When do the charges 4 and −5 bind the state (2,1,0)?

An electron in ℝ³ has H = −½Δ − 4/r_A + 5/r_B in atomic units, with A and B fixed R apart. In ξ = (r_A+r_B)/R and η = (r_B−r_A)/R, that state has axial angular momentum m = 0, 2 nodes in ξ and one node in η. We enclose the critical distance R* beyond which its energy E is negative.

Bounds are rounded outwards (lower ones down, upper ones up). Gaps and percentages come from the printed bounds, and the last table's shares are rounded down.

Far apart it is A's n = 4 parabolic state with n₁ = 2 and n₂ = 1, and E ≈ −1/2 + 5/R − 15/(2R²), whose first two terms cancel at R = 10. By scaling, a level once bound stays so as R grows. At zero energy, 2r_Ar_B·H splits into X = −∂(ξ²−1)∂ + Rξ and Y = −∂(1−η²)∂ − 9Rη. The state is bound exactly when X's third eigenvalue α and Y's second β have α + β < 0.
Put κ² = 2R and x = κ(ξ−1). Expand in Laguerre functions, f = e^(−x/2) Σ cₖLₖ(x). X is the diagonal κ(2k+1) + κ²/2 + ¼, plus D†D with D = x d/dx + ½. D†D is a sum of squares, Σ ¼[k·cₖ₋₁ − (k+1)cₖ₊₁]². On series Σ (2l+1)uₗPₗ(η) of Legendre polynomials, Y has the form Σ [(2l+1)(l²+l−9R)uₗ² + 9R(l+1)(uₗ−uₗ₊₁)²]. Dropping squares lowers every eigenvalue, setting coefficients to zero raises it, and the negative pivots of Gaussian elimination count a form's negative eigenvalues. Forms are shown rounded, but their pivots come from the exact ones.

Take κ = 3.5, so R = 6.125, and drop the squares that reach k ≥ 6 or l ≥ 9. X − 26 leaves a tail ≥ 25.8 and
−16.13c₀² − 9.125c₁² − 2.125c₂² + 4.875c₃² + 11.88c₄² + 18.88c₅² + 0.25c₁² + 0.25(c₀ − 2c₂)² + 0.25(2c₁ − 3c₃)² + 0.25(3c₂ − 4c₄)² + 0.25(4c₃ − 5c₅)²,
with the pivots −15.9 (c₀), −7.88 (c₁), 1.14 (c₂), 11.4 (c₃), 7.99 (c₄), 22.9 (c₅), so α ≥ 26. Y + 26 leaves a tail ≥ 60.8 and this matrix:
l | diagonal | to l+1 | pivot
0 | 26 | −55.13 | 26.0
1 | 84 | −110.3 | −32.9
2 | 160 | −165.4 | 530
3 | 266 | −220.5 | 214
4 | 414 | −275.6 | 187
5 | 616 | −330.8 | 210
6 | 884 | −385.9 | 364
7 | 1230 | −441 | 820
8 | 1170 | – | 933
With one negative pivot, β ≥ −26, so R* ≥ 6.125.

Take κ = 3.7, so R = 6.845, and zero the coefficients with k ≥ 6 or l ≥ 9. X − 29 leaves the form
−18.21c₀² − 10.81c₁² − 3.405c₂² + 3.995c₃² + 11.40c₄² + 18.80c₅² + 0.25c₁² + 0.25(c₀ − 2c₂)² + 0.25(2c₁ − 3c₃)² + 0.25(3c₂ − 4c₄)² + 0.25(4c₃ − 5c₅)² + 0.25(5c₄)² + 0.25(6c₅)²,
with the pivots −18.0 (c₀), −9.56 (c₁), −0.141 (c₂), 10.5 (c₃), 85.4 (c₄), 31.7 (c₅), so α < 29. Y + 29 leaves this matrix:
l | diagonal | to l+1 | pivot
0 | 29 | −61.61 | 29.0
1 | 93 | −123.2 | −37.9
2 | 175 | −184.8 | 576
3 | 287 | −246.4 | 228
4 | 441 | −308.0 | 174
5 | 649 | −369.6 | 105
6 | 923 | −431.2 | −382
7 | 1275 | −492.8 | 1762
8 | 1717 | – | 1579
With 2 negative pivots, β < −29, so R* < 6.845.

With R tuned, longer cuts close in on R*:
Laguerre terms | Legendre terms | R* ≥ | R* < | gap/R* | time
4 | 3 | 3.25 | none | – | 5 ms
4 | 5 | 4.95 | 8.71 | 58% | 6 ms
6 | 7 | 6.21 | 6.59 | 5.8% | 7 ms
6 | 9 | 6.461 | 6.506 | 0.69% | 8 ms
9 | 9 | 6.4945 | 6.5000 | 0.085% | 10 ms
9 | 11 | 6.49887 | 6.49903 | 0.0025% | 10 ms
13 | 11 | 6.498981 | 6.498999 | 0.00028% | 10 ms
13 | 13 | 6.49899525 | 6.49899608 | 1.3×10⁻⁵% | 10 ms
The estimate 10 was 54% too large.

Past 6.50, separation at E < 0 encloses the energy:
R | E | share of −1/2, at least | large-R series
7.1 | [−0.0184, −0.0183] | 3.6% | 0.0554
8.4 | [−0.0590, −0.0589] | 11% | −0.0111
10 | [−0.105, −0.104] | 20% | −0.0750
13 | [−0.174, −0.173] | 34% | −0.160
19 | [−0.263, −0.262] | 52% | −0.258
32 | [−0.352, −0.351] | 70% | −0.351